The 0–0 Franck–Condon factor for ¹³³Cs¹⁶O⁻ → ¹³³Cs¹⁶O

In the photodetachment of ¹³³Cs¹⁶O⁻, each electronic state has a vibrational Hamiltonian H = −B d²/dρ² + V on ρ = r/rₑ > 0, where r is the bond length and z = 1 − 1/ρ. In cm⁻¹, for the reduced mass 14.277 u, without rotation or electron spin:

¹³³Cs¹⁶O⁻ (³Π): rₑ = 2.68 Å, B = 0.1644, V = 101200z² − 123000z³ − 112000z⁴ − 85000z⁵ + 2600000z⁶, fitted to CCSD(T)/def2-TZVPPD energies from 2.34 to 3.24 Å.
¹³³Cs¹⁶O (²Π): rₑ = 2.532 Å, B = 0.1842, V = 143000z² − 149000z³ − 110000z⁴ − 33000z⁵ + 3700000z⁶, fitted to CCSD(T)/def2-TZVPP energies from 2.23 to 3.01 Å.

Outside those ranges each V is only made to keep a single well. These rounded numbers define the problem. Use energy bounds to enclose q, the squared overlap in r of the two exact ground states. All claims are about this model, not about experiment.

Bounds, including any figure marked "at least", are rounded outwards (lower ones down, upper ones up), with Eckart's ε − L and α rounded up, and β − L down. Percentages, ratios and ⟨V⟩ (as ε less the kinetic energy) come from the printed numbers, but ε − L for several functions does not.

If a trial state has energy ε, and L ≤ E₀ and ε < β ≤ E₁, then Eckart's inequality limits its angle α from the ground state: sin²α ≤ (ε − L)/(β − L), in radians. A better L is Temple's, ε − σ²/(β − ε), where σ² is the energy variance. Kratzer's potential D(z − η)² supplies a first L, and β, through its levels D(1 − η)²(1 − g/n²), with g = D/B and n = v + ½ + √(g + ¼).

For ¹³³Cs¹⁶O⁻, V ≥ 72170(z − 0.0004)² − 0.05 (g = 438990) gives L = 108.7, and V ≥ 72500(z − 0.001)² − 1 gives β = 324.8. The state ρ^781.9 exp(−780ρ) has kinetic energy 0.1644·780²/1562.8 = 64.001 and ⟨V⟩ ≈ 64.539, so ε ≤ 128.540. Then sin²α ≤ 19.9/216.1, and α ≤ 0.309. Its energy variance is 24.04, so Temple's bound is L = 128.416, which gives sin²α ≤ 0.124/196.3 and α ≤ 0.0252. On a grid, uncertified, α = 0.0064.

For ¹³³Cs¹⁶O, V ≥ 112990(z − 0.0003)² − 0.05 (g = 613410) gives L = 144.0, and V ≥ 113000(z − 0.0008)² − 1 gives β = 429.9. The state ρ^879.8 exp(−878ρ) has kinetic energy 0.1842·878²/1758.6 = 80.7442 and ⟨V⟩ ≈ 81.1567, so ε ≤ 161.9009. Then sin²α ≤ 18.0/285.9, and α ≤ 0.254. Its energy variance is 24.56, so Temple's bound is L = 161.8092, which gives sin²α ≤ 0.0917/268.0 and α ≤ 0.0185. On a grid, uncertified, α = 0.0051.

In r the trial states decay as exp(−291.04478r) and exp(−346.76145r), and peak at 2.6865 and 2.5372 Å. With I(n, k) = Γ(n)/kⁿ their overlap is

I(1662.7, 637.80623)/√(I(1564.8, 582.08956)·I(1760.6, 693.5229)) ≈ 0.50704 ≈ cos 1.03905.

Angles between states obey the triangle inequality, so with Temple's bounds the exact states are 1.03905 ± 0.0437 apart, and 0.219 ≤ q ≤ 0.297. The table's later rows mix in neighbouring powers of ρ, equally on both sides, and θ is the angle between the two trial states.

functions | L from | ε − L of ¹³³Cs¹⁶O⁻ | α of ¹³³Cs¹⁶O⁻ | ε − L of ¹³³Cs¹⁶O | α of ¹³³Cs¹⁶O | θ | q | width/0.256843 | time
1 | Kratzer | 19.9 | 0.309 | 18.0 | 0.254 | 1.0391 | [0.00, 0.79] | 308% | –
1 | Temple | 0.124 | 0.0252 | 0.0917 | 0.0185 | 1.03905 | [0.219, 0.297] | 30% | 6 ms
3 | Temple | 0.122 | 0.0250 | 0.0913 | 0.0185 | 1.03990 | [0.219, 0.296] | 30% | 10 ms
5 | Temple | 7.26×10⁻⁵ | 0.000609 | 3.28×10⁻⁵ | 0.000350 | 1.0393588 | [0.2559, 0.2577] | 0.70% | 10 ms
7 | Temple | 3.22×10⁻⁶ | 0.000129 | 8.73×10⁻⁷ | 5.71×10⁻⁵ | 1.0393519 | [0.25666, 0.25699] | 0.13% | 20 ms
9 | Temple | 3.78×10⁻⁸ | 1.39×10⁻⁵ | 7.50×10⁻⁹ | 5.30×10⁻⁶ | 1.03935132 | [0.256808, 0.256843] | 0.014% | 30 ms

Three functions gain almost nothing over one. From 1 to 9 functions the sum of Temple's two gaps shrinks 4800000-fold, but that of the angles, which go as their square roots, only 2300-fold. In the last row ¹³³Cs¹⁶O⁻ contributes 72% of the total. Harmonic states exp(−a(r − rₑ)²/2), with a₁ = 109.237 and a₂ = 137.435 Å⁻² and centres 0.148 Å apart, would give q = [2√(a₁a₂)/(a₁ + a₂)]·exp(−0.148²a₁a₂/(a₁ + a₂)) ≈ 0.26192, too high by at least 0.0050. In the Franck–Condon approximation, at least 74.3% of the transitions leave ¹³³Cs¹⁶O vibrationally excited. The nine functions put the zero-point energies in [128.50820, 128.50821] and [161.87559, 161.87560], so it changes by an amount in [33.36738, 33.36740] cm⁻¹.

Gaps and ratios use the printed bounds unless stated. Intermediate decimals and uncertified values are each rounded from full precision.